A Landau-level droplet of eight spin-polarized fermions at L = 37 with Coulomb repulsion: bounds from smaller clusters

Eight spin-polarized fermions in the plane are restricted to one Landau level, with orbitals of angular momentum 0, 1, 2, … and total angular momentum L = 37, which leaves 29 states. A pair of relative angular momentum m (odd) has the energy V_m = (2m − 1)!!/(2m)!!, which is 1/r in the lowest level, scaled. Bound the least interaction energy E.

Bounds are rounded outwards (lower ones down, upper ones up), the certificate's constant down, and the first term of each S(x) up. Gaps come from the printed numbers.

The energy is Σ V_m n_m, where n_m ≥ 0 is the mean number of pairs with that m, so conditions on the n_m bound it from below. The m of the 28 pairs sum to 8/2 times the part of L that isn't in the centre of mass, so Σ m n_m ≤ 8·37/2 = 148, a mean m ≤ 37/7. The optimum, on the convex hull of V_m, is n₅ = 24 and n₇ = 4, with V₅ = 63/256 and V₇ = 429/2048, so E ≥ 24·(63/256) + 4·(429/2048) → 6.74.

The guiding-centre structure factor at wave number √x is a mean square. Averaged over directions, that says S(x) = 4 exp(x/2) + Σ n_m L_m(x) ≥ 0, with Laguerre's L_m. With the first term rounded up, that optimum has S(0.6) ≈ 5.4 + 24·(−0.534) + 4·(−0.504) ≈ −9.4. Imposing it at 19 points up to x = 5 gives 8.01, at n₁ ≈ 3.43, n₃ ≈ 14.41, n₉ ≈ 5.20 and n₁₁ ≈ 4.96 (rounded afterwards). The rounded certificate is V_m ≥ 0.484 − 0.0293 m + 0.189 L_m(0.7) + 0.0115 L_m(2) for m = 1, 3, …, 37, so E ≥ 28·0.484 − 0.0293·148 − 0.189·5.68 − 0.0115·10.88 ≥ 8.01.

Clusters give another bound. Let e_k(M) be the least energy of k particles with angular momentum M. Any k of the eight have the same energy per pair as the whole, and a mean internal M ≤ 37(k − 1)/7, so the lower convex hull of e_k over all M ≤ 37 bounds that energy. Only M near the mean are listed, but the hull also takes in the others, bounded by diagonalization or by the hull for k − 1.
k = 3, mean M ≤ 74/7: for M = 6 to 15, e₃ ≥ 1.0056, 1.0056, 0.9651, 0.8085, 0.8085, 0.7785, 0.6986, 0.6986, 0.6823, 0.6234. The hull rests on M = 9 and 12, so E ≥ (28/3)·[(10/21)·0.8085 + (11/21)·0.6986] ≥ 7.00.
k = 4, mean M ≤ 111/7: for M = 11 to 20, e₄ ≥ 2.0142, 1.9015, 1.8523, 1.6933, 1.6933, 1.6519, 1.6131, 1.4733, 1.4733, 1.4423. The hull rests on M = 14 and 18, so E ≥ (28/6)·[(15/28)·1.6933 + (13/28)·1.4733] ≥ 7.42.
k = 5, mean M ≤ 148/7: for M = 17 to 26, e₅ ≥ 3.1941, 3.0363, 3.0052, 2.8624, 2.8624, 2.7417, 2.7221, 2.6774, 2.5357, 2.5227. The hull rests on M = 20 and 25, so E ≥ (28/10)·[(27/35)·2.8624 + (8/35)·2.5357] ≥ 7.80.
k = 6, mean M ≤ 185/7: for M = 22 to 31, e₆ ≥ 4.8118, 4.6893, 4.576, 4.4249, 4.4093, 4.2807, 4.2807, 4.1642, 4.0251, 4.02. The hull rests on M = 25 and 30, so E ≥ (28/15)·[(5/7)·4.4249 + (2/7)·4.0251] ≥ 8.04.
k = 7, mean M ≤ 222/7: for M = 27 to 36, e₇ ≥ 6.6825, 6.5473, 6.5473, 6.4362, 6.283, 6.1825, 6.0436, 6.0415, 5.9215, 5.8204. The hull rests on M = 28 and 33, so E ≥ (28/21)·[(9/35)·6.5473 + (26/35)·6.0436] ≥ 8.23.

From above, the best single configuration, in the orbitals 1, 2, 3, 4, 5, 6, 7, 9, has n₁, n₃, …, n₁₅ ≈ 7.43, 5.31, 4.91, 4.13, 2.94, 1.87, 1.02, 0.39 and, from all its unrounded n_m, E ≤ 8.53. Diagonalization gives 7.34, 5.12, 5.12, 4.21, 2.93, 1.87, 1.02, 0.40 and E ≤ 8.49, with one unit of L in the centre of mass.
bound | largest matrix | E ≥ | gap/8.49 | time
pairs | 1 | 6.74 | 21% | –
pairs and S(x) | 1 | 8.01 | 5.7% | 10 ms
k = 3 | 19 | 7.00 | 18% | 10 ms
k = 4 | 54 | 7.42 | 13% | 20 ms
k = 5 | 333 | 7.80 | 8.1% | 0.1 s
k = 6 | 391 | 8.04 | 5.3% | 0.1 s
k = 7 | 164 | 8.23 | 3.1% | 30 ms

For L = 34 to 39, the best of these methods, rerun at each L, put E in [8.57, 8.75], [8.46, 8.62], [8.34, 8.49], [8.23, 8.49], [8.11, 8.35], [8.01, 8.24].